Ground state of 18 particles with the Yukawa repulsion exp(−3r)/r in a hard-walled disc

18 identical classical particles are confined to the disc ρ ≤ 1 in 2 dimensions. Each of the 153 pairs adds v = exp(−3r)/r, with r the straight-line distance. Enclose the lowest energy E₀ over all configurations.

Bounds, including the cost of any other n, are rounded outwards (lower ones down, upper ones up). Gaps come from the printed bounds.

The tangent in r² at r = 1.46 gives v ≥ 0.031656 − 0.010827r² (rounded outwards). All points lie in a ball of squared radius 1, so Σ_pairs r² ≤ 324, and E₀ ≥ 1.3. A regular 18-gon at ρ = 1 has the distances 0.347, 0.684, 1, 1.286, 1.532, 1.732, 1.879, 1.97, 2. Unrounded, they give v = 1.016, 0.1878, 0.04979, 0.01644, 0.006585, 0.003197, 0.001894, 0.001379, 0.001239, so E₀ ≤ 23.11.

The best of 600 numerical descents (no symmetry), with its particles grouped by ρ, and with distances and energies from the unrounded positions:
particles | ρ | azimuths φ (°) | nearest r | Σv within
5 | 0.451 | 11 83 155 227 299 | 0.53 | 2.363083
13 | 1 | 0 28 55 83 111 138 167 194 222 250 277 305 333 | 0.47 to 0.48 | 7.606432
Pairs between rows add 5.903392. The total, verified and rounded up, gives E₀ ≤ 15.8730.

Let K(x, x′) = Σ_m K_m(ρ, ρ′) cos m(φ − φ′). If each K_m is a positive semidefinite form in a few functions of ρ, then Σ_ij K, with i = j included, is a sum of squares. Subtracting it and sharing the one-body terms among the pairs gives E₀ ≥ 153 min [v − 2K(x, x′) + W(x) + W(x′)] with W = −K(x, x)/17. With functions adapted to the trial configuration above, a semidefinite program picks K at sampled positions, and the minimum is then bounded rigorously on small cells that cover all positions. Its dual, the relaxed optimum, is a pair distribution that no configuration need have. The table gives its (uncertified) particle count and mean ρ in zones cut midway between the rows above. Gaps are relative to 18a|v′(a)| = 22.1, with a = 0.475 the median nearest distance.
functions for m = 0, 1, … | relaxed optimum | lower bound | gap | seconds
3 2 1 1 | 1.03 at 0.02, 16.97 at 1 | 7.15 | 39% | 5.6
4 2 2 2 1 1 1 | 3.28 at 0.37, 14.72 at 1 | 13.57 | 10% | 5.4
5 4 3 3 2 2 2 1 1 1 | 4.14 at 0.41, 13.86 at 1 | 15.560 | 1.4% | 7.8
7 5 5 5 4 4 3 3 2 2 2 1 1 1 1 | 4.58 at 0.43, 13.42 at 1 | 15.8256 | 0.21% | 12
9 8 7 7 6 6 5 5 4 4 4 3 3 2 2 2 2 1 1 1 1 | 4.57 at 0.43, 13.43 at 1 | 15.8314 | 0.19% | 20

A harmonic costs nothing on a thin ring where its own sum vanishes. On the trial's largest row, the unrounded angles give Σ_ij cos m(φ − φ′) = 3×10⁻⁹, 1×10⁻⁶, 5×10⁻⁵, 0, 0.01, 7×10⁻⁸, 6×10⁻⁸, 0.03, 0, 0.0004, 2×10⁻⁵, 5×10⁻⁷, 168.84, 7×10⁻⁷ for m = 1 to 14. Of the best kernel's gap of 0.0416 (with shares from unrounded values), 34% is the trial's Σ_ij K, led by m = 0 (29%) and m = 5 (3%). Passing from sampled positions to whole cells loses 15%, and the rest is pairs above the minimum.

The number n of particles with ρ < 0.71875 is 5 in the trial and 4.57 in the best kernel's relaxed optimum. Once n is fixed, pairs with two, one or no particles there can have separate minima. For n = 5 a new kernel gives 10 × 0.1212496 + 65 × 0.1086209 + 78 × 0.0973366 ≥ 15.8651. One more kernel is made for n = 0 to 4 together and one for n = 6 to 18 together (43 s in all), and each n takes the best bound from any kernel, the earlier ones included:
n | E, at least
0 to 2 | 16.6407
3 | 16.3103
4 | 15.9034
5 | 15.8651
6 | 16.3329
7 | 16.8308
8 to 18 | 17.2727
Every ground state thus has n = 5, and any other n costs at least 0.03 more. In all, 15.8651 ≤ E₀ ≤ 15.8730, a gap of 0.036% against the tangent's 66%.